A lower bound from overlapping impurity models for an open sawtooth chain of 4 triangles in the attractive Hubbard model

The nine sites have one orbital each, and the 12 bonds are 1–2–3–4–5, 1–6, 2–6, 2–7, 3–7, 3–8, 4–8, 4–9 and 5–9. The Hamiltonian is H = −t Σ hᵢⱼ + U Σ nᵢ↑nᵢ↓, where hᵢⱼ = Σσ (c†ᵢσ cⱼσ + h.c.) hops along a bond. Here t = 1 and U = −3, so energies are in units of t.

We bound E₀, the lowest energy of this finite lattice model with nine electrons, by writing H as small impurity models plus free electrons.

Bounds are rounded outwards (lower ones down, upper ones up, after a tiny safety margin that can shift even round values). Gaps and their percentages come from the printed numbers.

The one-electron levels are −2.947, −2.170, −1.159, −0.311, 1 (twice), 1.286, 1.481 and 1.821, so nine free electrons leave an open shell, with one in the two orbitals at 1. The best determinant found gives −19.166 and a Lanczos vector of spin 1/2 over 15,876 determinants gives E₀ ≤ −20.057. The difference, 0.891, serves as the correlation energy.

Let P be the spin-summed density matrix of free electrons at a temperature τ. For τ = 1, the best of seven tried for single sites, the chemical potential is 0.17 and the occupations, each rounded from its full value, are 1.91, 1.82, 1.58, 1.23, 0.61 (×2), 0.49, 0.42 and 0.32. In P, site i is tied to just one other orbital, its bath fᵢ ∝ Σ Pᵢⱼcⱼ over j ≠ i. Since −3n↑n↓ = −1.5(n − 1)² − 1.5(n − 1), we take from H, for each site, the two-orbital piece −1.5(nᵢ − 1)² − vΣσ(c†ᵢσfᵢσ + h.c.) + a(nᵢ − 1) + b(Σσ f†ᵢσfᵢσ − 1), with fᵢ normalized. What remains has no interaction, and the lowest energies of all the parts add up to a lower bound, although the fᵢ overlap. A piece's lowest energy is taken over all electron numbers. Below, fᵢ is row i of 100P, rounded and without its smallest entries, for the first of the equivalent sites; v, a and b are tuned; and the slack is the piece's mean in the symmetry-averaged trial state less its bound.

sites | fᵢ ∝ | v | a | b | energy ≥ | slack
1, 5, 6, 9 | 41c₆ + 36c₂ − 5c₇ − 4c₃ | 0.57 | −0.3 | −0.31 | −2.1148 | 0.085
2, 4 | 37c₇ + 36c₁ + 36c₆ + 33c₃ − 4c₈ − 3c₄ | 0.92 | −0.1 | −0.45 | −2.8023 | 0.188
3 | 37c₇ + 37c₈ + 33c₂ + 33c₄ − 4c₁ − 4c₅ − 4c₆ − 4c₉ | 0.88 | −0.1 | −0.38 | −2.7086 | 0.371
7, 8 | 37c₂ + 37c₃ − 5c₁ − 5c₆ − 5c₈ − 4c₄ | 0.6 | −0.36 | −0.31 | −2.1701 | 0.179

The 9 pieces add up to at least −21.1126. H's one-body matrix less theirs has eigenvalues e = 0.361, 0.546, 0.621, 0.622 (twice), 0.624, 0.629, 0.647 and 0.688, and the remainder is Σ e(n − 1) over those orbitals. With 9 electrons Σ e(n − 1) is at least −0.438, so E₀ ≥ −0.438 − 21.1126 = −21.5506. The 9 pieces' slacks add up to 1.445, which is 97% of the 1.4936 between this and the upper bound.

With P unrounded, τ sets how far the baths reach. A piece can also be a bond with its baths (orthogonalized to it and each other), any one-body terms and tuned shares of U. Each bound is found and verified in about 0.2 s for sites and 0.8 s for bonds, and gaps are shares of the correlation energy.

τ | neighbours' share of Σ Pᵢⱼ², i ≠ j | E₀ ≥ from 9 sites | gap | E₀ ≥ from 12 bonds | gap
0.1 | 86% | −21.790 | 195% | −21.156 | 123%
0.2 | 87% | −21.770 | 192% | −21.158 | 124%
0.3 | 88% | −21.730 | 188% | −21.156 | 123%
0.5 | 93% | −21.627 | 176% | −21.149 | 123%
0.7 | 96% | −21.571 | 170% | −21.139 | 121%
1 | 98% | −21.559 | 169% | −21.139 | 121%
2 | 99.8% | −21.621 | 176% | −21.158 | 124%

At τ = 1, the 16 connected triples with their baths (up to six orbitals, 41 s) give E₀ ≥ −20.962, a gap of 102%. Without baths, the bounds and gaps are −25.677 (631%) for sites, −24.532 (502%) for bonds, −22.034 (222%) for triples and −21.501 (162%) for connected sets of four. At best, −20.962 ≤ E₀ ≤ −20.057. At other U, the best of those temperatures give:

U | best determinant | E₀ ≤ | τ | E₀ ≥ from sites | gap | τ | E₀ ≥ from bonds | gap
−0.5 | −13.2924 | −13.3209 | 0.3 | −13.5485 | 799% | 0.1 | −13.4649 | 505%
−1 | −14.418 | −14.531 | 0.3 | −15.008 | 422% | 0.1 | −14.848 | 281%
−2 | −16.707 | −17.146 | 0.7 | −18.156 | 230% | 0.1 | −17.862 | 163%
−4 | −21.975 | −23.224 | 1 | −25.161 | 155% | 1 | −24.612 | 111%
−8 | −35.854 | −37.260 | 2 | −40.800 | 252% | 2 | −40.040 | 198%